Temple's bound for H₆⁵⁺ as a piece of the face-centred cubic lattice

Nuclei 1–6, each of charge 1, are fixed at (0,1,0), (1,0,0), (1,2,0), (2,0,1), (2,2,1) and (3,1,1), in units of 3/√2. An electron in ℝ³, at distances r₁, …, r₆ from them, has H = −½Δ − 1/r₁ − … − 1/r₆ in atomic units. We enclose its ground energy E from a trial function's mean ⟨H⟩ and variance σ².

Bounds are rounded outwards (lower ones down, upper ones up), and gaps come from the printed numbers. Each basis's ⟨H⟩ and Eckart's numerator are rounded up, and ρ and Eckart's denominator down.

The point group C₂h makes the sites within {1,6} and {2–5} equivalent. The distances, which the sums use unrounded, are
site | to 1 | to 2 | to 3 | to 4 | to 5 | to 6 | others' charge/distance, summed | ⟨H⟩ in its 1s orbital
1 | 0 | 3 | 3 | 5.20 | 5.20 | 6.71 | 1.20 | −1.69
2 | 3 | 0 | 4.24 | 3 | 5.20 | 5.20 | 1.29 | −1.78

The ground state has no node, so the group leaves it unchanged, and all trial functions below are invariant too. If ρ is at most the next level of that symmetry, then ⟨(H−E)(H−ρ)⟩ ≥ 0, so E ≥ ⟨H⟩ − σ²/(ρ − ⟨H⟩) once ⟨H⟩ < ρ. Birman–Schwinger with N Sturmian shells on each of the 6 sites and a bounded tail certifies these floors under the first three such levels:
N | lowest | second | third | time
2 | −3.57 | −3.56 | −2.46 | 20 ms
4 | −2.20 | −2.06 | −1.58 | 20 ms
6 | −2.02 | −1.73 | −1.39 | 50 ms
8 | −2.00 | −1.65 | −1.36 | 0.1 s
12 | −1.99 | −1.62 | −1.35 | 1.7 s
13 | −1.983 | −1.614 | −1.341 | 2.3 s
So take ρ = −1.62.

As a first trial function u, add up
6e^(−0.3rᵢ²) + 6e^(−2rᵢ²) for i = 1,6;
10e^(−0.3rᵢ²) + 10e^(−2rᵢ²) for i = 2–5.
With T = −½Δ and V = T − H, normalized u has ⟨T⟩ = 0.402, ⟨V⟩ = 2.317, ‖Tu‖² = 0.714, 2⟨Tu,Vu⟩ = 2.934 and ⟨V²⟩ = 6.186. So ⟨H⟩ is in [−1.916, −1.915] and σ² = ‖Hu‖² − ⟨H⟩² ≈ 0.714 − 2.934 + 6.186 − 3.669, from unrounded integrals, is at most 0.297, which gives E ≥ −1.916 − 0.297/0.295 ≥ −2.93.

Now give each site Gaussians with exponents 0.015×2.5ʲ, j = 0–31 for s, 1–10 for p, 1–6 for d and 2–4 for f, and keep their combinations of that symmetry; the interval integrals take 6.5 s. Temple uses the Ritz vector, and Lehmann's bound is Temple's maximized over the basis, which grows in j or in angular momentum, whichever gives the smaller σ². The split is the percentage of σ² within 0.15 of a site, from 0.15 to 1.5, and beyond 1.5 (uncertified).
basis | size | ⟨H⟩ | σ² ≤ | split | Temple | Lehmann | its gap/(−E)
s, j≤3 | 8 | −1.861 | 0.272 | 31/50/19 | −2.99 | −2.91 | 53%
sp, j≤3 | 23 | −1.922 | 0.198 | 37/53/10 | −2.58 | −2.46 | 27%
sp, j≤6 | 44 | −1.973 | 0.172 | 84/13/3 | −2.47 | −2.31 | 17%
sp, j≤10 | 72 | −1.975 | 0.0413 | 85/4/11 | −2.10 | −2.08 | 5.3%
sp, j≤15 | 82 | −1.9753 | 0.00954 | 39/14/47 | −2.003 | −2.000 | 1.2%
spd, j≤15 | 130 | −1.9788 | 0.00418 | 88/2/10 | −1.991 | −1.991 | 0.62%
spd, j≤20 | 140 | −1.97882 | 0.000892 | 43/12/45 | −1.9814 | −1.9812 | 0.12%
spdf, j≤20 | 173 | −1.97900 | 0.000431 | 87/4/9 | −1.9803 | −1.9802 | 0.061%
spdf, j≤25 | 183 | −1.979003 | 9.90×10⁻⁵ | 42/16/42 | −1.97928 | −1.97925 | 0.012%
spdf, j≤31 | 195 | −1.979003 | 6.35×10⁻⁵ | 9/26/65 | −1.97918 | −1.97915 | 0.0074%
In the last row Temple's bound is 6.35×10⁻⁵/0.359 ≈ 0.00018 under ⟨H⟩, and beats the Sturmian floor −1.983.

Raising the top exponent from 13970 to 1.4×10⁶ divides σ² by 4.7 and lifts Temple's bound by 0.0096, while the unrounded ⟨H⟩ moves by 1×10⁻⁸. A missing cusp costs variance in proportion to (charge × ψ)² at the site. The best ψ has |ψ| = 0.15 at {1,6} and |ψ| = 0.22 at {2–5}, which, counting every site, predicts shares of 19% and 81%; within 0.15 of the sites, the row spd, j≤15 has 18% and 82%.

Leaving out some of the 195 functions moves the two unrounded bounds as follows:
left out | ⟨H⟩ rises by | Lehmann falls by
j>10 | 9.1×10⁻⁶ | 0.082
exponents up to 0.0375 | 4.1×10⁻⁷ | 2.8×10⁻⁶
p | 0.0027 | 0.017
d | 0.0018 | 0.0068
f | 0.00018 | 0.00097
those on {1,6} | 0.0083 | 0.0043
those on {2–5} | 0.069 | 0.083

The second level's floor from N = 4, −2.06, is under E itself and can't serve as ρ. With ρ = −1.73 from N = 6, Temple's last gap would be 0.00026 in place of 0.00018. Ignoring symmetry, ρ couldn't exceed the first excited level, about −1.828 (uncertified), which would widen the gap at least 2.3-fold. Lehmann's method with two levels under ρ = −1.35 gives E ≥ −1.97909. Its floor for the second level of this symmetry, with the second Ritz value, puts that level in [−1.605073, −1.604976], which is [0.37393, 0.37412] above E. By Eckart's inequality, at most (⟨H⟩ − E)/(ρ − E) ≤ 8.7×10⁻⁵/0.359 ≤ 0.00025 of the last Ritz vector's squared norm lies outside the true state. Altogether −1.97909 ≤ E ≤ −1.979003.